14 spins with all-to-all anisotropic exchange: bounds from sums of squares

14 spins ½ in a fully symmetric state have ferromagnetic couplings along x and ferromagnetic ones along y, in a field (3, 0, 8). On the 15 states of S = 7, with [S_x, S_y] = iS_z,
H = −S_x² − 2 S_y² − 3 S_x − 8 S_z.
Bound the lowest eigenvalue E.

Bounds are rounded outwards (lower ones down, upper ones up). Gaps and percentages come from the printed numbers, unless stated otherwise.

A coherent state along the unit vector n has ⟨S_x²⟩ = 45.5 n_x² + 3.5, so ⟨H⟩ = −45.5 n_x² − 91 n_y² − 21 n_x − 56 n_z − 10.5. At n = (0.23, √0.851, 0.31), E ≤ −112.537. At the unrounded minimum the curvatures of ⟨H⟩/S are 12.16 and 23.69, so harmonic fluctuations would lower its −112.5385 by (√23.69 − √12.16)²/4, to −113.0147 (uncertified). With m the projection on the unrounded best n, the states m = 6 and 5 lie 17.9 and 33.6 above m = 7, and |⟨7|H|5⟩| ≈ 4.23. Mixing m ≥ 5 gives E ≤ −113.0713, m ≥ 3 gives E ≤ −113.1076 and m ≥ −1 gives E ≤ −113.1135.

Berezin–Lieb. H is an integral over coherent-state projectors, which resolve the identity, of a function found by S_x → 8 n_x and S_x² → 8·8.5 n_x² − 4. So E is at least that function's minimum on the sphere. The function is −68 n_x² − 136 n_y² − 24 n_x − 64 n_z + 12. Adding 136 (n² − 1) and completing squares, E ≥ 12 − 136 − 12²/68 − 32²/136 ≥ −133.648.

Real squares. Adding 2 times the Casimir S_x² + S_y² + S_z² = 56 gives H + 112 = S_x² + 2 S_z² − 3 S_x − 8 S_z. Completing each square, E ≥ −112 − 1.5² − 4²/2 ≥ −122.250. Equality would need the sharp values S_x = 1.5 and S_z = 2, against ΔS_x ΔS_y ≥ |⟨S_z⟩|/2 = 1.

Complex squares are positive too, and bring in the commutators:
A = 1.001 S_x + 0.02 iS_y − 1.485, A†A = 1.002001 S_x² + 0.0004 S_y² − 2.97297 S_x − 0.02002 S_z + 2.205225,
B = 2.001 S_z − 0.03 iS_y − 3.99, B†B = 0.0009 S_y² + 4.004001 S_z² − 0.06003 S_x − 15.96798 S_z + 15.9201.
With 2.001 times the Casimir,
H + 112.056 = 1.001 S_x² + 0.001 S_y² + 2.001 S_z² − 3 S_x − 8 S_z = A†A/1.001 + B†B/2.001 + r S_y² − 1.485²/1.001 − 3.99²/2.001,
where r = 0.001 − 0.02²/1.001 − 0.03²/2.001 ≈ 0.00015 > 0. So E ≥ −112.056 − 1.485²/1.001 − 3.99²/2.001 ≥ −122.216.

Diagonalization gives E ≤ −113.12979, which is about 0.591 below the best coherent state's −112.5385. Gaps are shares of that 0.591. The ground state's unrounded moments give ⟨A†A/1.001⟩ ≈ 4.8, ⟨B†B/2.001⟩ ≈ 4.3 and ⟨r S_y²⟩ ≈ 0.0063. The harmonic estimate is too high by 19%. The best sums of squares of polynomials of degree d in the spin give these bounds, beside the (uncertified) moments of their dual solutions. Each row has its own certificate, which isn't printed, so d = 1 can beat the rounded squares above.
d | operators | E ≥ | gap | ⟨S_x²⟩ | ⟨S_y²⟩ | ⟨S_z²⟩ | ⟨S_x⟩ | ⟨S_z⟩ | time
1 | 4 | −122.20760 | 1536% | 2.22 | 49.79 | 3.99 | 1.48 | 1.99 | 20 ms
2 | 9 | −113.25055 | 20% | 8.03 | 41.53 | 6.44 | 1.76 | 2.11 | 60 ms
3 | 16 | −113.13903 | 1.6% | 7.73 | 41.66 | 6.62 | 1.72 | 2.12 | 0.2 s
4 | 25 | −113.12990 | 0.019% | 7.70 | 41.67 | 6.62 | 1.72 | 2.12 | 0.4 s
exact | – | −113.12980 | – | 7.70 | 41.67 | 6.63 | 1.72 | 2.12 | –

For other spins, with the linear terms multiplied by S/7, the energy, that scale and each method's gap are below. The row S = 7 uses the figures above, and the others unrounded ones.
S | E ≤ | scale | Berezin–Lieb | real squares | d = 1 | d = 2
7/2 | −29.772 | 0.533 | 2022% | 804% | 798% | 3.9%
7 | −113.129 | 0.591 | 3472% | 1543% | 1536% | 20%
14 | −442.606 | 1.09 | 3636% | 1690% | 1686% | 10%
28 | −1751.109 | 2.13 | 3648% | 1734% | 1732% | 4.7%